Rydberg blockade on a trivalent cage of 4 triangles and 6 hexagons, at detuning Δ = 2

Among 16 atoms, the blockaded pairs are the path 1–2–…–16, 1–3, 1–7, 2–10, 4–12, 5–16, 6–8, 9–15, 11–13, 14–16. No such pair may be doubly excited. In units of half the Rabi frequency, H = −Σ σˣᵢ − Δk on the allowed configurations, where k counts excited atoms and Δ = 2. Bound the lowest energy E₀.

Bounds, including those on Hψ/ψ, ⟨k⟩ and the cliques' levels, are rounded outwards (lower ones down, upper ones up). Widths come from the printed bounds.

Keeping the blockade only inside the cliques {1,2,3}, {4,5}, {6,7,8}, {9,10}, {11,12,13}, {14,15,16} enlarges the space, which can only lower the energy. Each clique is then a superatom whose drive grows as √size, with lowest level −(2 + √(4 + 4×3))/2 = −3 and −(2 + √(4 + 4×2))/2 > −2.733, so E₀ ≥ −4×3 − 2×2.733 = −17.466.

Off-diagonal elements are ≤ 0, so E₀ ≥ min Hψ/ψ for any ψ > 0 (Barta). The N(k) configurations with k excitations leave at most F(k) atoms free to be excited. Take ψ = 1.09ᵏ. Then Hψ/ψ (last column) is lowest for an excited set that leaves the most free:
k | N | such a set | its free atoms | F | −k/1.09 − 2k − 1.09F ≥
0 | 1 | {} | {1…16} | 16 | −17.44
1 | 16 | {1} | {4,5,6,8…16} | 12 | −16
2 | 96 | {1,4} | {6,8,9,10,11,13,14,15,16} | 9 | −15.65
3 | 268 | {1,4,6} | {9,10,11,13,14,15,16} | 7 | −16.39
4 | 348 | {1,4,6,9} | {11,13,14,16} | 4 | −16.03
5 | 180 | {1,4,6,9,11} | {14,16} | 2 | −16.77
6 | 26 | {1,4,6,9,11,14} | {} | 0 | −17.51
So this ψ gives E₀ ≥ −17.51. From above, ψ = 1.4ᵏ weights the rows by N×1.96ᵏ ≈ 1, 31.4, 369, 2018, 5136, 5207, 1474. The unrounded weights give ⟨k⟩ ≥ 4.3723, so E₀ ≤ −(2 + 2/1.4)⟨k⟩ ≤ −14.99.

Now let ψ be any function of k. Barta gives E₀ ≥ −16.57 if every ratio r(k) = ψ(k+1)/ψ(k) has F(k)r(k) ≤ 16.57 − 2k − k/r(k−1). Rounding each down:
  r(0) = 16.57/16 → 1.035
  r(1) = (16.57 − 2 − 1/1.035)/12 → 1.133
  r(2) = (16.57 − 4 − 2/1.133)/9 → 1.2
  r(3) = (16.57 − 6 − 3/1.2)/7 → 1.152
  r(4) = (16.57 − 8 − 4/1.152)/4 → 1.274
  r(5) = (16.57 − 10 − 5/1.274)/2 → 1.322
and finally 16.57 − 12 − 6/1.322 ≈ 0.031 ≥ 0. This is a tridiagonal eigenproblem with squared off-diagonals (k+1)F(k) = 16, 24, 27, 28, 20, 12. Rayleigh's upper bound replaces F(k) by its mean (k+1)N(k+1)/N(k), giving 16, 2²×96/16 ≈ 24.0, 3²×268/96 ≈ 25.1, 4²×348/268 ≈ 20.8, 5²×180/348 ≈ 12.9, 6²×26/180 ≈ 5.20.

Barta's and Rayleigh's bounds, each optimized separately, with parameters counted after symmetry and widths relative to the 3.5938 that driving provably gains below −12:
  ψ(k), from the two tridiagonal eigenvalues (6 parameters): [−16.5616, −15.0867], 41%
  a factor per excited atom (3 parameters): [−17.4540, −15.0952], 66%
  × a function of k (8 parameters): [−16.5616, −15.1750], 39%
  × a factor per free atom (11 parameters): [−16.1171, −15.5155], 17%
  × second-neighbour pair factors (14 parameters): [−16.0098, −15.5264], 13%
  eigenvector (all 935 configurations): [−15.5939, −15.5938]

Eigenvectors also give E₀ ≥ −14.4431 at Δ = 1.75 and −16.7977 at 2.25. By concavity in Δ, the ground state's ⟨k⟩ lies between 4(15.5938 − 14.4431) = 4.6028 and 4(16.7977 − 15.5938) = 4.8156.